Heat-bath dynamics of sequences of 5 letters with forbidden neighbours

Each site of an infinite chain holds one of a, b, c, d, e. There may be no string ae, bd, cc, ce, db, dd, ea, ec or ee. All allowed configurations have equal weight. At rate 1 each site is redrawn given all the others. Bound the generator's gap Δ in equilibrium.

All bounds are rounded outwards (lower ones down, upper ones up). The percentage width comes from the printed bounds, as does the percentage after “at least”, which is rounded down.

Minus the generator is H = Σhᵢ, with projectors hᵢ = 1 − (conditional average over site i). In each context, with a dot for that site, the odds of a:b:c:d:e are
1:1:1:1:0 in a·a
1:1:1:0:0 in a·b b·a
1:1:0:1:0 in a·c c·a c·c
1:0:1:0:0 in a·d d·a
0:1:0:1:0 in a·e c·e e·a e·c e·e
1:1:1:0:1 in b·b
1:1:0:0:0 in b·c c·b
1:0:1:0:1 in b·d d·b d·d
Elsewhere its value is forced.
The moves connect all fillings of 3 or more sites, so only constants are invariant.

H² is H plus anticommutators, and only nearby ones can be negative. They obey {hᵢ,hⱼ} ≥ −c(hᵢ + hⱼ), with c the largest canonical correlation below 1 between the two sites, given the rest. The leading cases, one for each nonzero value:
context | joint weights | c²
a··a | [[1,1,1,1,0], [1,1,1,0,0], [1,1,0,1,0], [1,0,1,0,0], [0,0,0,0,0]] | (4x − 1)(1296x² − 81x + 1) = 0, x = 1/4
a··c | [[1,1,0,1,0], [1,1,0,0,0], [1,1,0,1,0], [1,0,0,0,0], [0,0,0,0,0]] | 72x² − 19x + 1 = 0, x = (19 + √73)/144
a··e | [[0,1,0,1,0], [0,1,0,0,0], [0,1,0,1,0], [0,0,0,0,0], [0,0,0,0,0]] | 1/6
b··e | [[0,1,0,1,0], [0,1,0,0,0], [0,1,0,1,0], [0,0,0,0,0], [0,1,0,1,0]] | 1/8
c··d | [[1,0,1,0,0], [1,0,1,0,1], [0,0,0,0,0], [1,0,1,0,1], [0,0,0,0,0]] | 1/9
So c ≤ 1/2: H² ≥ (1 − 2c)H just fails.

The transfer matrix on a, b, c, d, e is [[1,1,1,1,0], [1,1,1,0,1], [1,1,0,1,0], [1,0,1,0,1], [0,1,0,1,0]]. From x⁵ − 2x⁴ − 6x³ + 4x² + 2x − 1 = 0 its top eigenvalue is 3.381, with eigenvector (1, 0.9441, 0.7717, 0.6649, 0.4759). Unrounded, these give P(aa) = 0.094, P(ab) = 0.089, P(ac) = 0.072, P(ad) = 0.062, P(ba) = 0.089, P(bb) = 0.084, P(bc) = 0.068, P(be) = 0.042, P(ca) = 0.072, P(cb) = 0.068, P(cd) = 0.048, P(da) = 0.062, P(dc) = 0.048, P(de) = 0.030, P(eb) = 0.042, P(ed) = 0.030.

Upper bounds. A test function Σₓe^(ikx)uₓ gives Δ ≤ f/S, its Dirichlet form over its variance, per site. Below, [w] is 1 where the string w occurs and 0 elsewhere. For u = [d] − [e] at k = π, f sums probability × rate × |change|² over one direction of each move that contributes: a(d→a)a 0.0277 × 1/4 × 1; a(d→a)c 0.0214 × 1/3 × 1; a(d→b)a 0.0277 × 1/4 × 1; a(d→b)c 0.0214 × 1/3 × 1; a(d→b)e 0.0132 × 1/2 × 1; a(d→c)a 0.0277 × 1/4 × 1; b(e→a)b 0.0247 × 1/4 × 1; b(e→a)d 0.0174 × 1/3 × 1; b(e→b)b 0.0247 × 1/4 × 1; b(e→c)b 0.0247 × 1/4 × 1; b(e→c)d 0.0174 × 1/3 × 1; c(d→a)a 0.0214 × 1/3 × 1; c(d→a)c 0.0165 × 1/3 × 1; c(d→b)a 0.0214 × 1/3 × 1; c(d→b)c 0.0165 × 1/3 × 1; c(d→b)e 0.0102 × 1/2 × 1; d(e→a) 0.0297 × 1/3 × 1; d(e→c) 0.0297 × 1/3 × 1; e(d→b) 0.0297 × 1/2 × 1. S is the Fourier sum of the covariances at all distances, and both come from unrounded values. The best few distinct bounds from each length of string, with k the best multiple of π/2 or π/3 for each u:
u | mean | covariance at distance 0, 1, … | k | S | f | Δ ≤
[d] | 0.140 | 0.120, −0.0196, 0.0171 | π | 0.2344 | 0.08686 | 0.371
[b] − [e] | 0.211 | 0.310, −0.0451, 0.0421 | π | 0.58172 | 0.22278 | 0.383
[c] − [d] | 0.0487 | 0.326, −0.0986, 0.0555 | π | 0.769 | 0.225 | 0.293
[d] − [e] | 0.0683 | 0.207, −0.0640, 0.0447 | π | 0.5312 | 0.1368 | 0.258
[be] | 0.0421 | 0.0403, −0.00177, 0.00191 | π | 0.0512 | 0.0450 | 0.879
[de] | 0.0297 | 0.0288, −0.000880, 0.00172 | π | 0.03795 | 0.03461 | 0.912
Optimizing u on 2, 3, 4 sites (11, 38, 128 parameters, 0.1 s) gives Δ ≤ 0.142, 0.139, 0.138 at k = π.

Lower bounds. Let εₘ be the least nonzero level of m consecutive terms with the worst fixed boundary. Terms more than 1 apart commute, so their products are ≥ 0, and ‖h‖ ≤ 1. Squaring the block and adding its translates, as Knabe did, then gives Δ ≥ (mεₘ − 1)/(m − 1). Gosset and Mozgunov's weights j(m + 1 − j) on the terms give (25/21)(ε₄ − 1/5) at m = 4. A semidefinite program also finds a γ for which H² − γH splits into positive m-term pieces and positive distant products, so Δ ≥ γ.
m | largest matrix | εₘ ≥ | that boundary | Knabe | Gosset–Mozgunov | unknowns in the program | γ | seconds
2 | 12 | 1/2 | a…a | none | none | 45 | none | 0.1
3 | 42 | 0.3284 | a…b | none | 0.0394 | 679 | 0.0844 | 0.8
4 | 139 | 0.2621 | b…b | 0.0161 | 0.0739 | 8308 | 0.124 | 95

So 0.124 ≤ Δ ≤ 0.138, a width of 10% of the upper bound. The level ε₄ exceeds Δ by at least 89%.